Lower bounds from spin-reflection positivity for an acyclic C₁₀H₁₂ non-Kekulé diradical in the Pariser–Parr–Pople model

The molecule is C₁₀H₁₂, with the SMILES [CH2]C(=C)C=CC=CC([CH2])=C. Its 10 carbons, numbered in that order, have one π orbital each, and the nine bonds are 1–2–3, 4–5–6–7–8–9, 2–4 and 8–10. The Hamiltonian is H = −t Σ hᵢⱼ + U Σ nᵢ↑nᵢ↓ + Σ Vᵢⱼ(nᵢ − 1)(nⱼ − 1), where hᵢⱼ = Σσ (c†ᵢσ cⱼσ + h.c.) hops along a bond. Here t = 2.4 eV and U = 11.26 eV. The geometry is idealized as flat, with bonds of 1.4 Å and 120° angles; 1–2–4–5, 2–4–5–6, 4–5–6–7, 5–6–7–8 and 6–7–8–10 are trans. The last sum has each pair of atoms once. At r Å apart, Vᵢⱼ is Ohno's form U/√(1 + (Ur/14.4)²) rounded to 0.01 eV, which at the shortest distances gives 7.59 eV at 1.40 Å, 5.25 eV at 2.425 Å and 4.68 eV at 2.80 Å.

E(M) is the lowest energy of this finite lattice model with 10 π electrons and Sᶻ = M, that is, with total spin at least M. We certify these energies and the spin gap.

Bounds are rounded outwards (lower ones down, upper ones up), unless marked ≈. Differences and percentages come from the printed numbers, and errors marked < are rounded up.

Atoms 1, 3, 4, 6 and 8 form one sublattice, against five in the other, and we start from half the difference, M = 0. Exchange particles and holes for the down spins, with a sign on one sublattice. A state becomes a 252×252 matrix W, indexed by the occupations a of five up electrons and b of five down holes. H acts as L(W) = TW + WT + D∘W, where T is the spinless hopping, ∘ multiplies entries, and D(a, b) = ½Σᵢⱼ Vᵢⱼ(aᵢ − bᵢ)(aⱼ − bⱼ) with Vᵢᵢ = 11.26 eV. Moving one electron from atom 1 to 2 costs D = 11.26 − 7.59 = 3.67 eV. The matrix V has no eigenvalue below 2.06 eV, so the cross term −a·Vb is minus a Gram matrix.

Replacing a Hermitian W by |W| can't raise that term and changes no other, so some lowest state has W₀ ⪰ 0 (Lieb). If W ≻ 0 and L(W) ⪰ eW, then E(0) tr(W₀W) = tr(W₀L(W)) ≥ e tr(W₀W). This matrix form of Barta's bound needs only 252×252 factorizations for 63,504 amplitudes. The Hückel levels are ±4.800, ±4.325, ±2.993, ±1.068 and 0 (twice) eV. W = 1 has L(W) = 2T, so the lowest five give e ≈ 2×(−13.186) = −26.372 eV. The best determinant found gives −17.55018 eV and a converged Lanczos vector −18.61695 eV. Errors below are measured from the latter, as shares of the correlation energy between the two, 1.06677 eV.

The matrix exp(−βT) is a projected spin-density-wave state, and multiplying its entries by exp(−gD), a Jastrow factor, keeps it positive (β and g are in 1/eV). With tr W² = 1 and δ = 10⁻⁷ added to the diagonal, the largest e and the Rayleigh quotient bracket E(0) (a dash is below −100):

β | g = 0 | g = 0.02 | g = 0.05 | g = 0.07 | g = 0.1
0.3 | [−25.0, −17.2] | [−20.5, −17.0] | [−20.2, −16.5] | [−20.4, −16.1] | [−20.8, −15.3]
0.5 | [–, −17.83] | [−60, −18.04] | [−21.9, −18.12] | [−19.43, −18.03] | [−19.8, −17.70]
0.7 | [–, −17.5] | [–, −17.95] | [−33, −18.29] | [−21.4, −18.37] | [−19.52, −18.27]
1.5 | [–, −16.9] | [–, −17.4] | [−57, −18.09] | [−40, −18.33] | [−31, −18.46]
3 | [–, −16.6] | [–, −17.2] | [−68, −17.93] | [−51, −18.21] | [−38, −18.39]
10 | [–, −16.5] | [–, −17.2] | [–, −17.88] | [–, −18.17] | [–, −18.36]

The best lower bound here, at β = 0.5 and g = 0.07, errs by 76%, and the best upper bound, at β = 1.5 and g = 0.1, by 15%. The latter state's own lower bound is worse than that of W = 1. Lanczos vectors grown from W = 1 needn't be positive, so δ is tuned for their lower bounds.

steps | least eigenvalue of W | δ | E(0) ≥ | error | E(0) ≤ | error
4 | −0.03 | 0.1 | −21.60 | 280% | −16.302 | 217%
8 | −0.004 | 0.03 | −19.86 | 117% | −18.390 | 21%
12 | −0.002 | 0.03 | −19.90 | 120% | −18.590 | 2.5%
16 | −4×10⁻⁴ | 0.003 | −19.04 | 40% | −18.6128 | 0.39%
24 | −10⁻⁵ | 3×10⁻⁴ | −18.665 | 4.5% | −18.61694 | 0.00094%
32 | 2×10⁻⁷ | 3×10⁻⁵ | −18.6193 | 0.22% | −18.61695 | <0.0010%

After 87 Lanczos steps, W's eigenvalues begin 0.644, 0.644, 0.158, 0.154 and 0.153. With δ = 10⁻⁷ it proves −18.61697 ≤ E(0) ≤ −18.61695 eV, in 0.5 s. Other sectors go the same way.

M | size of W | free electrons | E(M) ≥ | E(M) ≤ | E(M) − E(M − 1)
0 | 252 | −26.372 | −18.6170 | −18.6169 | –
1 | 210 | −26.372 | −18.5872 | −18.5871 | [0.0297, 0.0299]
2 | 120 | −24.236 | −17.1955 | −17.1953 | [1.3916, 1.3919]
3 | 45 | −18.250 | −12.6933 | −12.6932 | [4.5020, 4.5023]
4 | 10 | −9.600 | −6.4242 | −6.4241 | [6.2690, 6.2692]
5 | 1 | 0.000 | 0.0000 | 0.0000 | [6.4241, 6.4242]

So the ground state is a singlet, and the lowest state of higher spin is 0.0297 to 0.0299 eV above it, against 0.000 eV for free electrons.